Ground-state bootstrap of a circuit of five Josephson junctions on three islands

Superconducting islands 1, 2 and 3 and the ground, 0, are joined by the junctions 1–0, 1–2 (flux phase π), 1–3, 2–0 (two pairs at a time) and 3–0. A junction of the default area, 1, has capacitance C and Josephson energy 10, in units of e²/2C. H = 4nᵀc⁻¹n + V, where c is the capacitance matrix in units of C, nⱼ = −i ∂/∂φⱼ counts Cooper pairs, with no cut-off, and
  V = −10 cos φ₁ − 10 cos φ₃ − 10 cos(φ₁ − φ₃) + 10 cos(φ₁ − φ₂) − 10 cos 2φ₂.
Bound the ground energy E₀ on both sides.

Bounds, including derived ones, are rounded outwards (lower ones down, upper ones up). Gaps and growth factors come from the printed numbers.

Here c = [3, −1, −1; −1, 2, 0; −1, 0, 2], so the charging energy is 2n₁² + 2n₁n₂ + 2n₁n₃ + 2.5n₂² + n₂n₃ + 2.5n₃². The ground state is invariant under (φ₁, φ₂, φ₃) → (−φ₁, −φ₂, −φ₃). For an angle θ, write i[H, θ] = 2κm with [θ, m] = i, and V′ = i[m, V]. The stationarity of m sin tθ is the recursion 2κt⟨m cos tθ m⟩ = ⟨V′ sin tθ⟩ − ½κt³⟨cos tθ⟩. For instance, at t = 1:
  θ = φ₁: κ = 2, m = n₁ + 0.5n₂ + 0.5n₃, V′ = 10 sin φ₁ + 5 sin φ₃ + 5 sin(φ₁ − φ₃) − 5 sin(φ₁ − φ₂) + 10 sin 2φ₂
    ⟨m cos θ m⟩ = 1.25 − 0.25⟨cos φ₁⟩ − 0.625⟨cos φ₂⟩ + 0.625⟨cos φ₃⟩ − 1.25⟨cos 2φ₁⟩ − 0.625⟨cos(φ₁ + φ₃)⟩ + 0.625⟨cos(φ₁ − φ₃)⟩ − 0.625⟨cos(2φ₁ − φ₃)⟩ + 0.625⟨cos(2φ₁ − φ₂)⟩ − 1.25⟨cos(φ₁ + 2φ₂)⟩ + 1.25⟨cos(φ₁ − 2φ₂)⟩
  θ = φ₁ − φ₃: κ = 2.5, m = 0.4n₁ + 0.2n₂ − 0.6n₃, V′ = 4 sin φ₁ − 6 sin φ₃ + 10 sin(φ₁ − φ₃) − 2 sin(φ₁ − φ₂) + 4 sin 2φ₂
    ⟨m cos θ m⟩ = 1 + 0.6⟨cos φ₁⟩ + 0.4⟨cos φ₃⟩ − 0.25⟨cos(φ₁ − φ₃)⟩ − 0.2⟨cos(φ₂ − φ₃)⟩ − 0.4⟨cos(2φ₁ − φ₃)⟩ − 0.6⟨cos(φ₁ − 2φ₃)⟩ − ⟨cos(2φ₁ − 2φ₃)⟩ + 0.2⟨cos(2φ₁ − φ₂ − φ₃)⟩ − 0.4⟨cos(φ₁ + 2φ₂ − φ₃)⟩ + 0.4⟨cos(φ₁ − 2φ₂ − φ₃)⟩

For a real periodic F, H is the local energy ε = (H exp F)/exp F plus a positive form in the operators ∂ⱼ − ∂ⱼF. Take
  F = 1.1 cos φ₁ + 1.1 cos φ₃ + 1.1 cos(φ₁ − φ₃) − 1.1 cos(φ₁ − φ₂) + 0.5 cos 2φ₂
  ∂₁F = −1.1 sin φ₁ − 1.1 sin(φ₁ − φ₃) + 1.1 sin(φ₁ − φ₂)
  ∂₂F = −1.1 sin(φ₁ − φ₂) − sin 2φ₂
  ∂₃F = −1.1 sin φ₃ + 1.1 sin(φ₁ − φ₃)
  ε = −6.9975 − 9.615 cos φ₁ + 1.21 cos φ₂ − 8.46 cos φ₃ + 1.21 cos 2φ₁ + 1.65 cos(φ₁ + φ₂) + 1.21 cos(φ₁ + φ₃) − 8.46 cos(φ₁ − φ₃) + 7.25 cos(φ₁ − φ₂) − 5 cos 2φ₂ + 0.605 cos(φ₂ − φ₃) + 1.5125 cos 2φ₃ + 1.21 cos(2φ₁ − φ₃) − 1.21 cos(2φ₁ − φ₂) + 1.1 cos(φ₁ + 2φ₂) + 1.815 cos(φ₁ − 2φ₃) − 0.605 cos(φ₁ − φ₂ + φ₃) + 0.605 cos(φ₁ − φ₂ − φ₃) − 1.1 cos(φ₁ − 2φ₂) + 0.55 cos(2φ₂ + φ₃) − 0.55 cos(2φ₂ − φ₃) + 1.5125 cos(2φ₁ − 2φ₃) − 0.605 cos(2φ₁ − φ₂ − φ₃) + 1.5125 cos(2φ₁ − 2φ₂) + 0.55 cos(φ₁ + 2φ₂ − φ₃) − 0.55 cos(φ₁ − 2φ₂ − φ₃) − 1.65 cos(φ₁ − 3φ₂) + 1.25 cos 4φ₂
A sum of squares proves ε ≥ −35.9, so E₀ ≥ −35.9.

At level L, an operator O combines products of up to L of V's exponentials, and of up to L − 1 with one nⱼ. Every state has ⟨O†O⟩ ≥ 0, and the ground state is stationary and has ⟨O†[H, O]⟩ ≥ 0 too. The least and greatest ⟨H⟩ that they allow bound E₀, by exactly checked semidefinite duals. The gap is from the lower bound to the best trial energy, relative to the zero-point energy, E₀ − min V ≈ 15.6.

L | operators | lower, from ⟨O†O⟩ alone | lower | upper | gap | seconds
1 | 14 | −35.8 | −35.6 | none | 0.078 | 0.07
2 | 88 | −34.3960 | −34.3891 | −17.4 | 1.2×10⁻⁴ | 29

Trial states give E₀ ≤ −32.6 (a product state) and E₀ ≤ −34.3873 (all |nⱼ| ≤ 9). With constraints left out at level 2:

restriction | lower | distance from the best trial energy grows by
no new operator uses φ₁ | −34.3965 | ×5.1
no new operator uses φ₁ − φ₃ | −34.3910 | ×2.1
no new operator uses φ₁ − φ₂ | −34.423 | ×20

The constraints bound other means too. The last two columns are uncertified.

mean of | certified at level 2, with ⟨H⟩ ≤ the trial energy | an optimum of ⟨O†O⟩ ≥ 0 at level 1 | product state
cos φ₁ | [0.89453, 0.89474] | 0.89 | 0.91
cos(φ₁ − φ₂) | [−0.87688, −0.87639] | −0.87 | −0.82
cos(φ₁ − φ₃) | [0.86208, 0.86236] | 0.86 | 0.79
cos 2φ₂ | [0.67383, 0.67438] | 0.70 | 0.69

O = sin φ₃ − sin(φ₁ − φ₃) has zero mean, ⟨O[H, O]⟩ ≤ 6.156 and ⟨O²⟩ ≥ 0.721, so E₁ − E₀ ≤ 8.539 (diagonalization gives 8.284). The harmonic approximation min V + ½Σω, with min V ≈ −50 and ω ≈ 8.94, 8.94, 15.17, gives −33.475, which is provably too high.